Weighted clusters for a Kitaev–Heisenberg-type model on a three-coordinated hexagonal net, K = (−1, −1, −1), J = −0.1

Spins 1/2 with Pauli matrices σ = (X, Y, Z) sit on an infinite three-coordinated hexagonal net. Its 3D cell has twelve sites (A1 to A12), and A7(0,0,1) is A7 shifted by (0,0,1) cells. Each cell's 18 bonds form three symmetry classes:
class 1, K₁ = −1: x-bonds A1–A2, A3–A7(0,0,1), A4–A12(0,0,−1); y-bonds A5–A6, A8–A10, A9–A11 (making dimers)
class 2, K₂ = −1: x-bonds A5–A9(1,1,1), A6–A8, A10–A11(1,1,−1); y-bonds A1–A4, A2–A3, A7–A12 (making dimers)
class 3, K₃ = −1: z-bonds A1–A8(−1,0,0), A2–A10(−1,0,1), A3–A5, A4–A9, A6–A7, A11–A12 (making dimers)
H = Σ K σᵞᵢσᵞⱼ + J Σ σᵢ·σⱼ counts each bond once, with J = −0.1. Here γ is the bond's own axis. Bound the ground-state energy per site, e.

Bounds are rounded outwards (lower ones down, upper ones up). Unless stated otherwise, gaps and percentages come from the printed numbers.

Let k₁, k₂, k₃ be the means of ⟨σᵞσᵞ⟩ over each class and c₁, c₂, c₃ those of ⟨σ·σ⟩ over each class. Then e = −0.5 k₁ − 0.5 k₂ − 0.5 k₃ − 0.05 c₁ − 0.05 c₂ − 0.05 c₃. A symmetry that permutes the bonds' axes permutes X, Y and Z with them, by a rotation that includes time reversal if the permutation is odd. One bond is diagonal in Bell states, with levels 1.3, 0.9, −1.1, −1.1. Term by term, e ≥ −(3/2) × 1.1 = −1.6500.

Any state bounds e from above. These repeat a unit along the given cell vectors, perhaps with commuting or disjoint gates on top, so that interval arithmetic can evaluate them on the infinite lattice.
optimized unit | repeated by | e ≤
twelve unentangled spins | (1,0,0) (0,1,0) (0,0,1) | −0.65 + 10⁻⁶
twelve spins with 18 commuting gates exp(−iθSᶻSᶻ), one a bond, in local axes | (1,0,0) (0,1,0) (0,0,1) | −0.8397
one 12-site cluster | (1,0,0) (0,1,0) (0,0,1) | −0.8241
one 14-site and one 10-site cluster joined by six 4-site gates | (1,0,0) (0,1,1) (0,0,2) | −0.8543

For Anderson's cluster bound, spread one cell's total couplings, −6 for k₁, −6 for k₂, −6 for k₃, −0.6 for c₁, −0.6 for c₂ and −0.6 for c₃, over the matching terms in a cluster, to make an operator W. Averaged over its symmetry copies, ⟨W⟩ = 12e in the ground state, so e ≥ λ/12 for its lowest eigenvalue λ. The weights can be tuned, and other terms added with weights that cancel over equivalent places, since neither changes that average. These are five of 35 clusters tried with tuned weights, each the best trade-off of bound and simplicity in its size range, except III, picked as a weaker contrast:
I, a class-3 bond with its four neighbours: A1, A8(−1,0,0), A2, A10(−1,0,0), A4, A6(−1,0,0)
II, A1 with its three neighbours and four further sites: A1, A8(−1,0,0), A2, A4, A10(−1,0,0), A10(−1,0,1), A6(−1,0,0), A3
III, a class-2 bond with its four neighbours and four further sites: A5, A9(1,1,1), A3, A4(1,1,1), A6, A11(1,1,1), A7(0,0,1), A12(1,1,0), A7, A12(1,1,1)
IV, A1 with its three neighbours and seven further sites: A1, A8(−1,0,0), A2, A4, A10(−1,0,0), A10(−1,0,1), A6(−1,0,0), A9, A3, A12(0,0,−1), A5(−1,0,0)
V, A1 with its three neighbours and eight further sites: A1, A8(−1,0,0), A2, A4, A10(−1,0,0), A10(−1,0,1), A6(−1,0,0), A9, A3, A12(0,0,−1), A2(0,0,−1), A5(−1,0,0)

The table has certified lower bounds on e, with the number of free weights in brackets. The gap is from a row's best bound to the best trial state's energy, relative to that energy's magnitude, 0.8543.
cluster | sites | bonds by class | equal weights | tuned weights | added pair terms | added four-site terms | gap | seconds
I | 6 | 2+2+1 | −0.9798 | none free | none free | none free | 15% | <0.1
II | 8 | 2+3+2 | −1.0048 | −0.9592 (8) | −0.9484 (43) | not run | 11% | 0.8
III | 10 | 4+1+4 | −1.1789 | −0.9665 (4) | −0.9612 (16) | not run | 13% | 1
IV | 11 | 4+3+3 | −1.0039 | −0.9303 (14) | −0.9140 (83) | not run | 7.0% | 15
V | 12 | 4+3+4 | −1.0235 | −0.9298 (16) | not run | not run | 8.8% | 5
On IV, tuned weights close 49% of the gap from −1.0039 and added pair terms 11%. The 8 sites of II beat the 10 of III by 0.0128.

Number the sites of II from 1 to 8. Each row's terms share its weight evenly.
for | terms | equal weight | mean in a ground state of that W | tuned weight
k₁ | 1–3 | −3 | 0.388 | −3.9
k₁ | 2–5 | −3 | 0.791 | −2.1
k₂ | 1–4 | −2 | 0.833 | −1
k₂ | 2–7 | −2 | 0.462 | −2.6
k₂ | 3–8 | −2 | 0.539 | −2.4
k₃ | 1–2 | −3 | 0.389 | −3.9
k₃ | 3–6 | −3 | 0.739 | −2.1
c₁ | 1–3 | −0.3 | 0.693 | −0.3
c₁ | 2–5 | −0.3 | 0.833 | −0.3
c₂ | 1–4 | −0.2 | 0.845 | −0.3
c₂ | 2–7 | −0.2 | 0.873 | −0.2
c₂ | 3–8 | −0.2 | 0.779 | −0.1
c₃ | 1–2 | −0.3 | 0.848 | −0.4
c₃ | 3–6 | −0.3 | 0.846 | −0.2
Equal weights let k₁ be 0.388 on 1–3 but 0.791 on the equivalent 2–5. Tuning gives these two terms the weights −3.9 and −2.1, and both means become 0.529 in a mixture of the tuned W's lowest states. With these rounded weights, interval Cholesky factorization proves W ≥ −11.5160, so e ≥ −0.9597. The table's −0.9592 comes from a separate certificate, with the weights tuned to seven decimals.

That optimum still tells apart operators that the lattice makes equivalent. Added terms equalize the sets (a), (b) and (c) in turn, each the best of up to four tried, using six of the 35 further free weights.
set | added terms | mean just before its turn | weight
(a) | Y₁Y₅ | 0.494 | 0.12
(a) | X₁X₆ | −0.182 | −0.02
(a) | X₂X₃ | 0.043 | −0.1
(b) | Z₁Z₅ | −0.192 | −0.06
(b) | Z₁Z₆ | 0.109 | 0.41
(b) | Z₂Z₃ | −0.041 | −0.35
(c) | X₁X₈ | 0.199 | −0.02
(c) | X₃X₄ | 0.246 | 0
(c) | Y₅Y₇ | 0.412 | 0.02
The 14 earlier weights are now −3.87, −2.13, −1.64, −2.25, −2.11, −4.11, −1.89, −0.46, −0.14, −0.33, −0.21, −0.06, −0.54, −0.06. With this rounding, W ≥ −11.4342, so e ≥ −0.9529, a gain of 0.0068. With unrounded weights, the three steps bring 43.3%, 53.4% and 3.3% of the gain. The table's −0.9484 comes from a separate certificate, with all 43 free weights tuned to seven decimals.

The best lower bound is the table's entry for IV with added pair terms, whose certificate isn't printed. So −0.9140 ≤ e ≤ −0.8543, which is 0.2043 to 0.2640 below the unentangled state's −0.65. Diagonalizing 12 sites with periods (1,0,0) (0,1,0) (0,0,1) gives an uncertified −0.9042.
uncertified mean | optimum of cluster IV | best trial state | difference × coefficient in e
k₁ | 0.5396 | 0.3943 | 0.0727
k₂ | 0.5389 | 0.3914 | 0.0738
k₃ | 0.5431 | 0.6882 | −0.0726
c₁ | 0.6755 | 0.8225 | −0.0074
c₂ | 0.6875 | 0.8196 | −0.0066
c₃ | 0.7002 | 0.7058 | −0.0003
The last column adds up to 0.0596, which differs from cluster IV's gap of 0.0597 owing to rounding.

Retuning cluster IV, without added terms, at other values of J gives these bounds, beside some of its uncertified means:
J | e ≥ | c₁ | c₂ | c₃
−0.7 | −1.7050 | 0.92 | 0.92 | 0.92
−0.5 | −1.4326 | 0.89 | 0.89 | 0.89
−0.3 | −1.1717 | 0.85 | 0.84 | 0.84
0.1 | −0.7672 | 0.30 | 0.30 | 0.33
0.3 | −0.7098 | 0.06 | 0.03 | 0.05
0.7 | −0.9404 | −1.06 | −1.07 | −1.31
Used as a trial state at another J, the original ground state has energy e + (0.5 c₁ + 0.5 c₂ + 0.5 c₃)(J + 0.1), which can't be below that row's bound. Since e ≤ −0.8543, J = 0.1 gives 0.5 c₁ + 0.5 c₂ + 0.5 c₃ ≥ (−0.7672 + 0.8543)/0.2 ≥ 0.435 and J = −0.7 gives 0.5 c₁ + 0.5 c₂ + 0.5 c₃ ≤ (−1.7050 + 0.8543)/(−0.6) ≤ 1.418.